Sturm sequences for seven atoms in a Kerr cavity with seven excitations

A boson a and a spin 7/2 have H = Ua†²a² + δa†a + g(a†S⁻ + aS⁺), with a†a + Sᶻ = 7/2. Enclose the two lowest levels E₀ and E₁ for
  (a) U = 1, δ = −1, g = 2
  (b) U = 2, δ = −1, g = 2
  (c) U = 2, δ = −6, g = 1
  (d) U = −1, δ = 1, g = 3

Bounds are rounded outwards (lower ones down, upper ones up), and square roots are rounded up. Percentages come from the rounded numbers as printed, and are rounded up.

(a) In the states with k photons, for k = 0 to 7, H is tridiagonal, and the squared element from k to k + 1 is cₖ = g²(k + 1)(7 − k)(k + 1). The diagonal is d = (0, −1, 0, 3, 8, 15, 24, 35), and c = (28, 96, 180, 256, 300, 288, 196). With √c ≤ (5.3, 9.8, 13.5, 16, 17.4, 17, 14), Gershgorin gives E₀ ≥ −26.5. Gaussian elimination writes H − E as a sum of squares, weighted by the pivots q₀ = d₀ − E and qₖ₊₁ = dₖ₊₁ − E − cₖ/qₖ. By Sylvester's law of inertia, as many are negative as there are levels below E. They are exact fractions, shown rounded:
E | pivots (rounded) | levels below E
−21.4 | 21.40, 19.09, 16.37, 13.41, 10.30, 7.28, 5.85, 22.92 | 0
−21.3 | 21.30, 18.99, 16.24, 13.22, 9.93, 6.10, −1.92, 158.29 | 1
−11.3 | 11.30, 7.82, −0.97, 199.32, 18.02, 9.65, 5.45, 10.33 | 1
−11.2 | 11.20, 7.70, −1.27, 156.21, 17.56, 9.12, 3.61, −8.09 | 2
So −21.4 < E₀ < −21.3 and −11.3 < E₁ < −11.2. E₁ − E₀ is 10.1 to within 1.0%.

(b) The diagonal is d = (0, −1, 2, 9, 20, 35, 54, 77), and c = (28, 96, 180, 256, 300, 288, 196). With √c ≤ (5.3, 9.8, 13.5, 16, 17.4, 17, 14), Gershgorin gives E₀ ≥ −21.3.
E | pivots (rounded) | levels below E
−16.2 | 16.20, 13.47, 11.07, 8.95, 7.58, 11.64, 45.45, 88.89 | 0
−16.1 | 16.10, 13.36, 10.91, 8.61, 6.36, 3.95, −2.82, 162.59 | 1
−5.8 | 5.80, −0.03, 3487.80, 14.75, 8.44, 5.26, 5.09, 44.29 | 1
−5.7 | 5.70, −0.21, 459.93, 14.31, 7.81, 2.28, −66.54, 85.65 | 2
So −16.2 < E₀ < −16.1 and −5.8 < E₁ < −5.7. E₁ − E₀ is 10.4 to within 1.0%.

(c) The diagonal is d = (0, −6, −8, −6, 0, 10, 24, 42), and c = (7, 24, 45, 64, 75, 72, 49). With √c ≤ (2.7, 4.9, 6.8, 8, 8.7, 8.5, 7), Gershgorin gives E₀ ≥ −20.8.
E | pivots (rounded) | levels below E
−17.1 | 17.10, 10.69, 6.86, 4.54, 2.99, 2.01, 5.25, 49.77 | 0
−17 | 17.00, 10.59, 6.73, 4.32, 2.17, −7.49, 50.61, 58.03 | 1
−9.9 | 9.90, 3.19, −5.62, 11.91, 4.53, 3.33, 12.30, 47.92 | 1
−9.8 | 9.80, 3.09, −5.98, 11.33, 4.15, 1.73, −7.85, 58.04 | 2
So −17.1 < E₀ < −17 and −9.9 < E₁ < −9.8. E₁ − E₀ is 7.2 to within 1.4%.

(d) The diagonal is d = (0, 1, 0, −3, −8, −15, −24, −35), and c = (63, 216, 405, 576, 675, 648, 441). With √c ≤ (8, 14.7, 20.2, 24, 26, 25.5, 21), Gershgorin gives E₀ ≥ −70.5.
E | pivots (rounded) | levels below E
−61.7 | 61.70, 61.68, 58.20, 51.74, 42.57, 30.84, 16.69, 0.28 | 0
−61.6 | 61.60, 61.58, 58.09, 51.63, 42.44, 30.70, 16.49, −0.14 | 1
−42.9 | 42.90, 42.43, 37.81, 29.19, 15.17, −16.61, 57.92, 0.29 | 1
−42.8 | 42.80, 42.33, 37.70, 29.06, 14.98, −17.27, 56.32, −0.03 | 2
So −61.7 < E₀ < −61.6 and −42.9 < E₁ < −42.8. E₁ − E₀ is 18.8 to within 0.6%.